Is there a gap in a qubit chain with the moves 001 ↔ 010 and 110 ↔ 111?

Each site of an infinite chain has the states |0⟩, |1⟩, and H = Σhᵢ, where hᵢ acts on 3 consecutive sites as P₁ + P₂ + P₃, with orthogonal projectors on
P₁: |001⟩ − 2|010⟩
P₂: |110⟩ − 2|111⟩
P₃: the span of |011⟩, |100⟩, |101⟩
Bound Δ, the infimum of the positive spectrum over all finite defects and domain walls between zero-energy states.

All bounds are rounded outwards (lower ones down, upper ones up). The percentage width comes from the printed bounds, as does the percentage after “at least”, which is rounded down.

Up to period 3, the repeating pattern on which no term acts is 0.

Upper bounds. H maps a finite defect in such patterns only to other shapes and positions of it, and any positive level among these is at least Δ (z is the Bloch phase per step, tried at ±1). A search of hundreds of defects for low levels gave this example:
- …000 1 000… only hops, in steps of 1. On it 5H = 10 − 2z − 2z⁻¹. At z = 1 this is 6/5.

On 4 sites, h₁+h₂ splits the strings on which it acts into connected classes:
0001 0010 0100: [[1,−2,0], [−2,5,−2], [0,−2,9]]/5, characteristic polynomial (x − 1)(25x² − 50x + 1), eigenvalues (5 − 2√6)/5, 1, (5 + 2√6)/5
0011 0101 (and 2 more with this spectrum): [[6,−2], [−2,9]]/5, eigenvalues 1, 2
1000: 1
1011: 2
1100 1101 1110 1111: [[6,0,−2,0], [0,6,0,−2], [−2,0,5,−2], [0,−2,−2,8]]/5, characteristic polynomial (x − 1)(x − 2)(5x² − 10x + 4), eigenvalues (5 − √5)/5, 1, (5 + √5)/5, 2

On 5 sites, h₁+h₂+h₃ has these classes:
00001 00010 00100 01000: [[1,−2,0,0], [−2,5,−2,0], [0,−2,10,−2], [0,0,−2,9]]/5, characteristic polynomial (x − 1)(25x³ − 100x² + 97x − 2), eigenvalues 0.0211, 1, 1.59, 2.39
00011 00101 00110 00111 01001 01010 01011: [[6,−2,0,0,0,0,0], [−2,10,0,0,−2,0,0], [0,0,7,−2,0,−2,0], [0,0,−2,10,0,0,−2], [0,−2,0,0,10,−2,0], [0,0,−2,0,−2,13,0], [0,0,0,−2,0,0,14]]/5, eigenvalues 1.00, 1.09, 1.64, 2, …
01100 01101 01110 01111: [[11,0,−2,0], [0,11,0,−2], [−2,0,10,−2], [0,−2,−2,13]]/5, characteristic polynomial (x − 2)(x − 3)(5x² − 20x + 19), eigenvalues (10 − √5)/5, 2, (10 + √5)/5, 3
10000: 1
10001 10010 10100: [[6,−2,0], [−2,10,−2], [0,−2,14]]/5, characteristic polynomial (x − 2)(25x² − 100x + 76), eigenvalues (10 − 2√6)/5, 2, (10 + 2√6)/5
10011 10101 (and 1 more with this spectrum): [[11,−2], [−2,14]]/5, eigenvalues 2, 3
11000 11001 11010 11011 11100 11101 11110 11111: [[6,0,0,0,−2,0,0,0], [0,7,−2,0,0,−2,0,0], [0,−2,10,0,0,0,−2,0], [0,0,0,11,0,0,0,−2], [−2,0,0,0,10,0,−2,0], [0,−2,0,0,0,10,0,−2], [0,0,−2,0,−2,0,9,−2], [0,0,0,−2,0,−2,−2,12]]/5, eigenvalues 0.928, 1.04, 1.42, 1.73, …

A short certificate, checked exactly, is M = 0.9{h₁,h₂} + 0.1{h₂,h₃} + {h₁,h₃} + ΣᵢΣ_P aᵢ(P) Pᵢ ≥ 0, where h = ΣP:
projector | a₁, a₂, a₃ | 1 − Σa
P₁ | −1.2, 0.7, 0.56 | 0.94
P₂ | 0.2, 0.1, −0.24 | 0.94
P₃ | 0.01, 0.04, 0.01 | 0.94
The anticommutators have total weight 1 at each distance up to 2, as in H², and farther terms commute and have products ≥ 0. So the translates of M add up to at most H² − 0.94H, and Δ ≥ 0.94.

Lower bounds. Let εₘ be the least nonzero level of m consecutive terms with open ends. Terms more than 2 apart commute, so their products are ≥ 0, and ‖h‖ ≤ 1. Squaring the block and adding its translates, as Knabe did, then gives Δ ≥ (mεₘ − 2²)/(m − 2), which no length below makes positive. More flexibly, a semidefinite program makes Σᵢⱼhᵢhⱼ/(m − |i − j|) − γΣhᵢ/m + Y⊗1 − 1⊗Y ≥ 0 on the block, where Y acts on the excited states of m − 1 terms, within each class of strings that they connect. Over all translates Y cancels and only distant products are missing, so H² ≥ γH and Δ ≥ γ.
m | largest matrix | εₘ ≥ | in the class of | unknowns in Y | γ | seconds
3 | 8 | 0.0210 | 00001 | 27 | 1.19999 | 0.03
4 | 18 | 0.0211 | 000001 | – | not run | <0.01
5 | 41 | 0.0211 | 0000001 | – | not run | <0.01
6 | 88 | 0.0211 | 00000001 | – | not run | 0.02
7 | 183 | 0.0211 | 000000001 | – | not run | 0.03
8 | 374 | 0.0211 | 0000000001 | – | not run | 0.1

What mattered at m = 3. Each version of that inequality is limited by a worst block state (uncertified), whose products at distance 0, 1, … add up to about the best γ, in units of its energy. With Y = 0 it has 1, 57, 42% of its energy on successive terms, whereas Y forces equal shares.
version | % of its energy in the leading parts of h | products by distance | γ
Y = 0 | P₁: 64, P₃: 36 | 1.000, −1.504, 0.124 | none
full | P₃: 83, P₁: 17 | 1.000, 0.533, −0.333 | 1.19999

So 1.19999 ≤ Δ ≤ 6/5, a width of under 0.001% of the upper bound. The level ε₈ ≤ 0.0212, with ≈0, ≈0, ≈0, ≈0, <1, 2, 54, 44% of its energy on successive terms, lies at least 98% below Δ: the ends put it inside the bulk gap.